BC₄²⁸⁺ as an even chain of five: a lower bound from the local energy of a combination of Slater functions

An electron moves around these fixed nuclei, with positions (x, y, z) in bohr:
  1: charge 5 at (0, 0, −1.31)
  2: charge 6 at (0, 0, −0.71)
  3: charge 6 at (0, 0, −0.11)
  4: charge 6 at (0, 0, 0.49)
  5: charge 6 at (0, 0, 1.09)
E is the ground-state energy. In atomic units, without the constant repulsion between the nuclei, H = −∇²/2 + V, where V is the sum over the nuclei of −(charge)/(distance from the nucleus). Write Δ for ∇².
A variational calculation with many Gaussians gives E ≈ −48.55 (computed). The task is to prove a lower bound without a basis set.

Terms that are alike share a coefficient, and are written as sums:
  Σ is over all the nuclei
  Σ_A is over nucleus 1
  Σ_B is over nucleus 2
  Σ_C is over nucleus 3
  Σ_L is over the pair (2, 3), 0.60 apart
  Σ_M is over the pair (3, 4), 0.60 apart
  Σ_N is over the pair (4, 5), 0.60 apart
Inside a sum, a is the electron's distance from the first nucleus and b from the second. So |∇a| = 1 and Δa = 2/a, and c = ∇a·∇b is the cosine of the angle between the directions to the two nuclei. Also r² = x² + y² + z².

For a positive function P, which may have cusps but no kink across a surface, the local energy of φ = P is
  W = Hφ/φ = V − ΔP/(2P).
For any state ψ, integration by parts gives ⟨ψ|H − W|ψ⟩ = ∫|∇ψ − ψ∇φ/φ|²/2 ≥ 0, so E ≥ inf W (Barta's inequality). If P is a linear combination of fixed functions, W ≥ a given bound is one linear constraint on the coefficients for each point, so the best bound comes from linear programs, and needs no integrals. Only a few constraints are active. Adding a multiple of f to P changes W at the rate ((V − W)f − Δf/2)/P. The sum of these rates, weighted by the active constraints' Lagrange multipliers, is the rate at which the best bound starts to change, so it gives the coefficient's sign. The exception is an f that outgrows P far away, as a negative coefficient would then make P negative. Limits are for ε → 0⁺. Where W diverges, the constraint is that its leading coefficient is not negative, and the rates are those of that coefficient. The rates use the printed coefficients. Multipliers and optimized values are only computed. The multipliers add up to 1, apart from those where W diverges, and negligible ones are left out. “Proved” means that P > 0 and W ≥ the bound were verified for all configurations by interval arithmetic on boxes, with 1/r as a coordinate far away, and with each pole bounded through its coefficient. Proved bounds are rounded down, and the gaps and their percentages come from the bounds and E as printed.

Far away, W tends to −k²/2 if P falls off as exp(−kr), so the bound can only approach E if k ≤ √(−2E) ≈ 9.85. Start with equal orbitals on all the nuclei, P = Σ(exp(−9.4a)). At a nucleus, W has a pole with coefficient 9.4/P minus the charge. For one nucleus of each kind:
  nucleus 1: P ≈ 1.004, coefficient 4.363
  nucleus 2: P ≈ 1.007, coefficient 3.335
  nucleus 3: P ≈ 1.007, coefficient 3.335
  nucleus 4: P ≈ 1.007, coefficient 3.335
  nucleus 5: P ≈ 1.004, coefficient 3.363
No pole is negative, and E ≥ −70 is proved, which leaves a gap of 21 to the computed E. W is lowest at (0, 0, 0.19), 0.30 from nuclei 3 and 4, which is constraint (1).

Each new term comes from a scan of simple ones, with exponents and constants sized from the variational calculation. Every candidate in turn is added, with all the coefficients roughly optimized, and is set aside if that fails or makes them very large. One of the rest is picked by how close its bound comes to the computed E, with a penalty for a long formula. The other candidates shown are sampled afterwards, favouring those that gain, but leaving out any that beat it or nearly tie. Pairs of the candidates shown are tried too, though some may be skipped. A pair is kept only if it looks clearly better than those tried that include the term picked and have no tiny coefficient. These tries are reported only when they are adopted.

Round 1. About 150 candidates are tried for a term βf, including these:
  f = Σ_C(a³ exp(−9.4a)), Δf = Σ_C((12a − 75.2a² + 88.36a³) exp(−9.4a)). It outgrows P far away, so β ≥ 0.
  f = Σ_M((a + b)² exp(−4.7a − 4.7b)), Δf = Σ_M((4(a + b)/a − 9.4(a + b)²/a + 4(a + b)/b − 9.4(a + b)²/b + 4(1 + c) − 37.6(1 + c)(a + b) + 44.18(1 + c)(a + b)²) exp(−4.7a − 4.7b)). It outgrows P far away, so β ≥ 0.
  f = Σ_B(a exp(−15a)), Δf = Σ_B((2/a − 60 + 225a) exp(−15a)).
  f = Σ_C(a² exp(−15a)), Δf = Σ_C((6 − 90a + 225a²) exp(−15a)).
  f = Σ_L(exp(−4.7a − 4.7b)/(a + b)), Δf = Σ_L((−9.4/(a(a + b)) − 9.4/(b(a + b)) + 44.18(1 + c)/(a + b) − 2/(a(a + b)²) − 2/(b(a + b)²) + 18.8(1 + c)/(a + b)² + 4(1 + c)/(a + b)³) exp(−4.7a − 4.7b)).
With all the coefficients optimized again:
  f | rate at (1) | best β | bound
  Σ_C(a³ exp(−9.4a)) | 0.37 | 52 | −65.8
  Σ_M((a + b)² exp(−4.7a − 4.7b)) | 4.0 | 31 | −64.9
  Σ_B(a exp(−15a)) | −0.00070 | no gain (meaning under about 1% of what is left to gain)
  Σ_C(a² exp(−15a)) | 0.14 | 45 | −67.2
  Σ_L(exp(−4.7a − 4.7b)/(a + b)) | −0.62 | no gain
Keep Σ_M((a + b)² exp(−4.7a − 4.7b)), so that P = Σ(exp(−9.4a)) + β Σ_M((a + b)² exp(−4.7a − 4.7b)).
With β = 30, E ≥ −65 is proved, which leaves a gap of 16.

Round 2. About 150 candidates are tried for a term γf, including these:
  f = Σ_C(exp(−15a)), Δf = Σ_C((225 − 30/a) exp(−15a)).
  f = Σ_B(a exp(−9.4a)), Δf = Σ_B((2/a − 37.6 + 88.36a) exp(−9.4a)).
  f = Σ_A(a³ exp(−9.4a)), Δf = Σ_A((12a − 75.2a² + 88.36a³) exp(−9.4a)). It outgrows P far away, so γ ≥ 0.
  f = Σ_L(exp(−7.52a − 1.88b)), Δf = Σ_L((−15.04/a − 3.76/b + 3.5344(17 + 8c)) exp(−7.52a − 1.88b)).
With all the coefficients optimized again:
  f | best γ | bound
  Σ_C(exp(−15a)) | no gain
  Σ_B(a exp(−9.4a)) | 2.3 | −61.4
  Σ_A(a³ exp(−9.4a)) | no gain
  Σ_L(exp(−7.52a − 1.88b)) | 0.26 | −63.4
Keep Σ_B(a exp(−9.4a)), so that P = Σ(exp(−9.4a)) + β Σ_M((a + b)² exp(−4.7a − 4.7b)) + γ Σ_B(a exp(−9.4a)).
With γ = 3 and β = 26, E ≥ −61.5 is proved, which leaves a gap of 13.

Round 3. So far k = 9.4. Try other values in P = Σ(exp(−ka)) + β Σ_M((a + b)² exp(−0.5ka − 0.5kb)) + γ Σ_B(a exp(−ka)), optimizing the coefficients for each:
  k = 7: −57.2
  k = 7.8: −57.5
  k = 8.5: −58.4
  k = 9.2: −60.6
  k = 9.4: −61.4
  k = 9.8: −63.3
Keep k = 7, so that P = Σ(exp(−7a)) + β Σ_M((a + b)² exp(−3.5a − 3.5b)) + γ Σ_B(a exp(−7a)).
With γ = −0.4 and β = 3, E ≥ −57.3 is proved, which leaves a gap of 8.8.
At the optimum, the active constraints are:
  (1) (0, 0, 0.16), 0.27 from nucleus 3: multiplier 0.97
  (2) (0, 0, −0.44), 0.27 from nucleus 2: multiplier 0.03
  (3) (ε, 0, 0.49), on nucleus 4: the coefficient of 1/ε in W, multiplier 0.57

Round 4. About 150 candidates are tried for a term δf, including these:
  f = Σ_M(exp(−3.5a − 3.5b)/(a + b)), Δf = Σ_M((−7/(a(a + b)) − 7/(b(a + b)) + 24.5(1 + c)/(a + b) − 2/(a(a + b)²) − 2/(b(a + b)²) + 14(1 + c)/(a + b)² + 4(1 + c)/(a + b)³) exp(−3.5a − 3.5b)).
  f = Σ_N(exp(−7a)/(0.2 + b)), Δf = Σ_N((−14/(a(0.2 + b)) + 49/(0.2 + b) − 2/(b(0.2 + b)²) + 14c/(0.2 + b)² + 2/(0.2 + b)³) exp(−7a)).
  f = Σ_C(a² exp(−7a)), Δf = Σ_C((6 − 42a + 49a²) exp(−7a)).
With all the coefficients optimized again:
  f | rates at (1), (2), (3) | weighted sum | best δ | bound
  Σ_M(exp(−3.5a − 3.5b)/(a + b)) | 18, −0.64, −0.15 | 17 | 0.091 | −55.7
  Σ_N(exp(−7a)/(0.2 + b)) | −2.1, −0.059, 1.0 | −1.5 | −0.19 | −56.9
  Σ_C(a² exp(−7a)) | 0.35, 0.45, −0.028 | 0.34 | 5.1 | −55.5
Keep Σ_C(a² exp(−7a)), so that P = Σ(exp(−7a)) + β Σ_M((a + b)² exp(−3.5a − 3.5b)) + γ Σ_B(a exp(−7a)) + δ Σ_C(a² exp(−7a)).
With δ = 5, γ = −0.3 and β = −0.06, E ≥ −55.6 is proved, which leaves a gap of 7.1.

So far, P = Σ(exp(−7a)) − 0.06 Σ_M((a + b)² exp(−3.5a − 3.5b)) − 0.3 Σ_B(a exp(−7a)) + 5 Σ_C(a² exp(−7a))
gives E ≥ −55.6. The gap is 15% of the binding energy, −E.

The search went further. Those steps are left out, as each gained little or was not proved, but they did lead to a better bound. The best one proved is E ≥ −55.2, which leaves a gap of 6.7, and comes from
  P = Σ(exp(−7a)) + 0.5 Σ_B(a exp(−7a)) + 3 Σ_C(a² exp(−7a)) + 2 exp(−7√(0.2 + r²)).